Ising model on the body-centred tetragonal lattice, with J₁, J₂, J₃, J₅ and J₆

The infinite body-centred tetragonal lattice consists of the integer points (x, y, z) with all three coordinates even or all odd, with metric R² = x² + y² + 3z². Each site has a spin σ = ±1, and H = Σ J σᵢσⱼ, counting each pair once, with couplings labelled by symmetry class.

class | R² | example | pairs per site
1 | 4 | (0,0,0) to (2,0,0) | 2
2 | 5 | (0,0,0) to (1,1,1) | 4
3 | 8 | (0,0,0) to (2,2,0) | 2
5 | 13 | (0,0,0) to (3,1,1) | 8
6 | 16 | (0,0,0) to (2,0,2), Δz = ±2 | 4

Bound the ground-state energy per site, E₀, for (J₁, J₂, J₃, J₅, J₆) = (4, −4, 4, 4, 1), (−3, 3, 1, −2, 1), (8, 7, 5, 1, 1), (−5, −3, −1, 2, 2) and (4, 1, −2, 1, −1).

With spatial averages C = ⟨σᵢσⱼ⟩, the energy per site is E = 2J₁C₁ + 4J₂C₂ + 2J₃C₃ + 8J₅C₅ + 4J₆C₆. An inequality that holds in every state of a small cluster can be averaged over all the cluster's symmetry images. That makes it a linear constraint on these moments in any configuration, periodic or not. Below, a, b, c, … are the values on a cluster's sites, in order, and brackets give the classes of their pairs. Each step adds a constraint that the last optimum violates, and minimizes E again. The steps were picked from a wider search, with the final certificate known.

For (4, −4, 4, 4, 1), E = 8C₁ − 16C₂ + 8C₃ + 32C₅ + 4C₆. Term by term, E ≥ −68 at the moments (C₁, C₂, C₃, C₅, C₆) = (−1, 1, −1, −1, −1).
On the triangle a (0,0,0), b (3,1,1), c (1,3,1) [bc in class 3; ab, ac in 5], ⟨(a+b+c)²⟩ = 3 + 2C₃ + 4C₅ ≥ 1, as the sum is odd, so L₁ = 1 + C₃ + 2C₅ ≥ 0. It was −2 at the last optimum; now linear programming gives E ≥ −52 at (−1, 1, 1, −1, −1).
On the triangle a (0,0,0), b (2,0,0), c (1,1,1) [ab in 1; ac, bc in 2], (a+b−c)² ≥ 1 gives L₂ = 1 + C₁ − 2C₂ ≥ 0. It was −2; now E ≥ −36 at (−1, 0, 1, −1, −1).
On (0,0,0), (0,2,0), (3,1,1) [ab in 1; ac, bc in 5], (a+b+c)² ≥ 1 gives L₃ = 1 + C₁ + 2C₅ ≥ 0. It was −2, but (1, 1, 1, −1, −1) still reaches −36.
On (−2,0,0), (0,0,0), (1,1,1) [ab in 1; bc in 2; ac in 5], (a−b+c)² ≥ 1 gives L₄ = 1 − C₁ − C₂ + C₅ ≥ 0. It was −2; now E ≥ −28 at (0, 1/2, 0, −1/2, −1).
On (0,0,0), (1,1,1), (2,0,2) [ab, bc in 2; ac in 6], (a−b+c)² ≥ 1 gives L₅ = 1 − 2C₂ + C₆ ≥ 0. It was −1; now E ≥ −24 at (0, 1/2, 0, −1/2, 0).
The certificate is E + 24 = 8L₁ + 3L₂ + 7L₃ + 2L₄ + 4L₅, in which no term is negative. From above, a search of periodic cells suggests σ = −1 only where x − y ≡ 0, 2 mod 8 (4-site cell). Per cell 4 of 8, 4 of 16, 4 of 8, 24 of 32 and 8 of 16 pairs are antiparallel, which matches the optimum, so E₀ = −24.
Relative to the ordering energy (a uniformly random configuration’s energy minus this one’s), 24, the gap went 183%, 117%, 50%, 50%, 17%, 0, and dropping one constraint reopens it to 33% (L₁), 17% (L₂), 50% (L₃), 17% (L₄) or 17% (L₅). For general couplings the multipliers are 2J₃ on L₁, (J₁ − 3J₂ + J₃ − 2J₅ − 6J₆)/2 on L₂, (J₁ + J₂ − 3J₃ + 6J₅ + 2J₆)/2 on L₃, 2J₅ − J₁ − J₂ − J₃ − 2J₆ on L₄ and 4J₆ on L₅. Varying J₆ alone, the proof holds for 0 ≤ J₆ ≤ 2.

For (−3, 3, 1, −2, 1), E = −6C₁ + 12C₂ + 2C₃ − 16C₅ + 4C₆. With L₁ to L₅, E ≥ −40 at (1, −1, −1, 1, −1).
On the sites of L₄, (b+c−a)² ≥ 1 gives L₆ = 1 − C₁ + C₂ − C₅ ≥ 0. It was −2; now E ≥ −28 at (−1, −1, −1, 1, −1).
On (0,0,0), (3,1,1), (0,2,2) [ab, bc in 5; ac in 6], (a−b+c)² ≥ 1 gives L₇ = 1 − 2C₅ + C₆ ≥ 0. It was −2; now E ≥ −20 at (−1, −1, −1, 1, 1).
On the sites of L₁, (b+c−a)² ≥ 1 gives L₈ = 1 + C₃ − 2C₅ ≥ 0. It was −2; now E ≥ −18 at (0, −1, −1, 0, −1).
On the sites of L₅, (a+b+c)² ≥ 1 gives L₉ = 1 + 2C₂ + C₆ ≥ 0. It was −2; now E ≥ −16 at (−1, −1, 1, 1, 1).
On (−2,0,0), (1,1,1), (0,0,2) [bc in 2; ab in 5; ac in 6], (b+c−a)² ≥ 1 gives L₁₀ = 1 + C₂ − C₅ − C₆ ≥ 0. It was −2; now E ≥ −14 at (0, −1/2, 0, 1/2, 0).
The certificate is E + 14 = 6L₆ + (5/2)L₇ + 2L₈ + (5/2)L₉ + L₁₀. Take σ = −1 only where 3x − y ≡ 0, 2 mod 8 (4-site cell). Per cell 4 of 8, 12 of 16, 4 of 8, 8 of 32 and 8 of 16 pairs are antiparallel, which matches the optimum, so E₀ = −14.
Relative to the ordering energy, 14, the gap went 186%, 100%, 43%, 29%, 14%, 0, and dropping one constraint reopens it to 43% (L₆), 29% (L₇), 14% (L₈), 29% (L₉) or 14% (L₁₀). As C₁ = −L₆ + (1/4)L₇ + (1/4)L₉ + (1/2)L₁₀, any configuration within ε of E₀ has −(1/6)ε ≤ C₁ ≤ (1/2)ε.

For (8, 7, 5, 1, 1), E = 16C₁ + 28C₂ + 10C₃ + 8C₅ + 4C₆. With L₁ to L₁₀, E ≥ −130/3 at (−1, −2/3, −1, 0, 1/3).
On the sites of L₂, (a+b+c)² ≥ 1 gives L₁₁ = 1 + C₁ + 2C₂ ≥ 0. It was −4/3; now E ≥ −30 at (−1, 0, −1, 0, −1).
On (0,0,0), (2,0,0), (0,2,0) [ab, ac in 1; bc in 3], (a+b+c)² ≥ 1 gives L₁₂ = 1 + 2C₁ + C₃ ≥ 0. It was −2; now E ≥ −24 at (0, −1/2, −1, 0, 0).
On (0,0,0), (2,2,0), (1,1,1) [ac, bc in 2; ab in 3], (a+b+c)² ≥ 1 gives L₁₃ = 1 + 2C₂ + C₃ ≥ 0. It was −1; now E ≥ −22 at (−1/3, −1/3, −1/3, −1/3, −1/3).
On a (0,0,0), b (2,0,0), c (0,2,0), d (2,2,0), e (1,1,1) [ab, ac, bd, cd in 1; ae, be, ce, de in 2; ad, bc in 3], ⟨(a+b+c+d+e)²⟩ = 5 + 8C₁ + 8C₂ + 4C₃ ≥ 1, so L₁₄ = 1 + 2C₁ + 2C₂ + C₃ ≥ 0. It was −2/3; now E ≥ −18 at (0, −1/2, 0, −1/2, 0).
On a (0,0,0), b (2,0,0), c (0,2,0), d (2,2,0), e (1,−1,1), f (−1,1,1), g (1,1,1) [ab, ac, bd, cd, eg, fg in 1; ae, af, ag, be, bg, cf, cg, dg in 2; ad, bc, ef in 3; bf, ce, de, df in 5], ⟨(2a+b+c+d+e+f+2g)²⟩ = 13 + 20C₁ + 32C₂ + 8C₃ + 8C₅ ≥ 1, so L₁₅ = 3 + 5C₁ + 8C₂ + 2C₃ + 2C₅ ≥ 0. It was −2; now E ≥ −46/3 at (−1/3, 0, −1/3, −1/3, −1).
On the sites of L₇, (a+b+c)² ≥ 1 gives L₁₆ = 1 + 2C₅ + C₆ ≥ 0. It was −2/3, but (0, −1/6, −2/3, −1/6, −2/3) still reaches −46/3.
On a (0,0,0), b (2,2,0), c (1,1,1), d (2,0,2), e (0,2,2) [ac, bc, cd, ce in 2; ab, de in 3; ad, ae, bd, be in 6], ⟨(a+b+c+d+e)²⟩ = 5 + 8C₂ + 4C₃ + 8C₆ ≥ 1, so L₁₇ = 1 + 2C₂ + C₃ + 2C₆ ≥ 0. It was −4/3; now E ≥ −38/3 at (−1/3, 0, −1/3, −1/3, −1/3).
On the sites of L₁₅, ⟨(a+b+c+d+e+f+g)²⟩ = 7 + 12C₁ + 16C₂ + 6C₃ + 8C₅ ≥ 1, so L₁₈ = 3 + 6C₁ + 8C₂ + 3C₃ + 4C₅ ≥ 0. It was −4/3; now E ≥ −34/3 at (0, −1/3, −1/3, 1/6, 0).
The certificate is E + 34/3 = (2/3)L₁₃ + (2/3)L₁₄ + (4/3)L₁₅ + 2L₁₇ + (4/3)L₁₈. Take σ = −1 only where 3x − y ≡ 0, 2, 6 mod 12 (6-site cell). Per cell 6 of 12, 16 of 24, 8 of 12, 20 of 48 and 12 of 24 pairs are antiparallel, which matches the optimum, so E₀ = −34/3.
Relative to the ordering energy, 34/3, the gap went 282%, 165%, 112%, 94%, 59%, 35%, 35%, 12%, 0, and dropping one constraint reopens it to 3.1% (L₁₃), 1.1% (L₁₄), 5.9% (L₁₅), 24% (L₁₇) or 12% (L₁₈). The simpler choice of σ = −1 only where x − y ≡ 0 mod 4 (2-site cell) has moments (−1, 0, 1, 0, −1), so the certificate's nonzero term is L₁₃ = 2, and it lies (2/3)·2 = 4/3 above the lower bound.

For (−5, −3, −1, 2, 2), E = −10C₁ − 12C₂ − 2C₃ + 16C₅ + 8C₆. With L₁ to L₁₈, E ≥ −20 at (1, 0, 1, 0, −1).
The certificate is E + 20 = 10L₄ + L₅ + 3L₁₆ + 2(1 − C₃) + 4(1 + C₆). Take σ = −1 only where z ≡ 0, 1 mod 4 (4-site cell). Per cell 0 of 8, 8 of 16, 0 of 8, 16 of 32 and 16 of 16 pairs are antiparallel, which matches the optimum, so E₀ = −20.
Relative to the ordering energy, 20, dropping one constraint reopens the gap to 60% (L₄), 6.7% (L₅) or 20% (L₁₆). The simpler choice of σ = −1 only where x ≡ 0 mod 2 (2-site cell) has moments (1, −1, 1, −1, 1), so the certificate's nonzero terms are L₅ = 4 and 1 + C₆ = 2, and it lies 4 + 4·2 = 12 above the lower bound.

For (4, 1, −2, 1, −1), E = 8C₁ + 4C₂ − 4C₃ + 8C₅ − 4C₆. With L₁ to L₁₈, E ≥ −16 at (−1, 0, 1, 0, 1).
The certificate is E + 16 = 4L₃ + 2L₁₁ + 2(1 + C₁) + 4(1 − C₃) + 4(1 − C₆). Take σ = −1 only where x + y + z ≡ 0, 1 mod 4 (4-site cell). Per cell 8 of 8, 8 of 16, 0 of 8, 16 of 32 and 0 of 16 pairs are antiparallel, which matches the optimum, so E₀ = −16.
Relative to the ordering energy, 16, dropping one constraint reopens the gap to 25% (L₃). Dropping just L₁₁ costs nothing. For general couplings the multipliers are 4J₅ on L₃, 2J₂ on L₁₁, 2J₁ − 2J₂ − 4J₅ on (1 + C₁), −2J₃ on (1 − C₃) and −4J₆ on (1 − C₆). Varying J₃ alone, the proof holds for J₃ ≤ 0.

The searches whose results were kept took 0.9 s.